7 + 2 unequal charges on the sphere S² with the Yukawa repulsion exp(−2r)/r

9 classical particles lie on the unit sphere in ℝ³: 7 of kind A with charge q = 1 and 2 of kind B with charge q = 10. A pair at chord distance r has the energy qq′ times exp(−2r)/r. Enclose the lowest total energy E₀.

Bounds are rounded outwards (lower ones down, upper ones up). Gaps come from the printed bounds.

Write exp(−2r)/r as f(t), with t = x·y = 1 − r²/2. The zonal polynomials of S² are P₁ = t, P₂ = (3t² − 1)/2, P₃ = (5t³ − 3t)/2, P₄ = (35t⁴ − 30t² + 3)/8, … By the addition theorem, Σ_ij z_i z_j P_k(t_ij) ≥ 0 for any weights z.

First take z = q. Then any h = Σ c_k P_k ≤ f with c₁, c₂, … ≥ 0 gives E₀ ≥ [729c₀ − 207h(1)]/2, as Σq = 27 and Σq² = 207. That is the Delsarte–Yudin problem for M = 81/23 ≈ 3.522 equal particles. If their low multipoles vanished, a particle's partners would have Σ t^j = M⟨t^j⟩ − 1, with the uniform average ⟨t^j⟩, that is −1, 0.1739, … The best h of degree m touches f at the nodes t of their Gauss or Radau rule, with weights w, and proves 103.5 Σ w f. The table uses the unrounded t and w.
m | t (w) | f(t) | lower bound
1 | −0.397 (2.52) | 0.02115 | 5.52

A single h touches f at the same t for all pairs, whatever their charges. Instead give pairs of the kinds a and b their own h_ab = c_ab + Σ G_k[a, b] P_k ≤ f. If the matrices G_k are positive semidefinite, each multipole term T_k = ½ Σ_ij q_i q_j G_k[a_i, a_j] P_k(t_ij) is nonnegative, and E is a constant plus Σ_pairs qq′(f − h_ab) + Σ T_k. A certificate of degree 3, checked in interval arithmetic, is
h_AA = 0.093198 + 0.18541 P₁ + 0.15284 P₂ + 0.07362 P₃
h_AB = 0.055807 + 0.07437 P₁ + 0.02848 P₂ + 0.00076 P₃
h_BB = 0.03321 + 0.02984 P₁ + 0.00531 P₂ + 0.00001 P₃
The G_k pass an exact positivity test, with determinants 1.7×10⁻⁶, 4.7×10⁻⁷, 1.6×10⁻⁷. The constant is qq′c_ab for each pair, less ½q² Σ_k G_k[a, a] for each particle:
E₀ ≥ 21 × 0.093198 + 140 × 0.055807 + 100 × 0.03321 − 3.5 × 0.41187 − 100 × 0.03516 = 8.133593.

Semidefinite programs give the best certificates. The middle columns are the dual optimum's nearest shell with at least 0.05 partners, as t (partners), and are uncertified.
degree | A around A | A around B | B around B | lower bound | seconds
1 | 0.133 (6) | −0.212 (7) | −0.649 (1) | 6.59 | 0.04
2 | 0.444 (4.11) | −0.102 (6.92) | −0.81 (1) | 7.687 | 0.07
3 | 0.538 (3.66) | −0.07 (6.23) | −0.7 (1) | 8.135 | 0.08
4 | 0.59 (2.24) | 0 (7) | −1 (1) | 8.4031 | 0.1
7 | 0.623 (2) | 0 (7) | −1 (1) | 8.458078 | 0.2

The best of 800 numerical descents (point group D7h) has its nearest pairs in these ranges (up to four in a row).
pairs | t (partners) | energy of all such pairs
A around A | 0.62 (2), −0.22 (2), −0.9 (2) | 1.6911261
A around B | 0 (7) | 5.8511704
B around B | −1 (1) | 0.9157819
So 8.458078 ≤ E₀ ≤ 8.458079. Relative to the upper bound, the gap is 35% with a single h of degree 1, and with matrices 22% at degree 1, 9.1% at 2, 3.8% at 3, 0.65% at 4 and under 0.0001% at 7.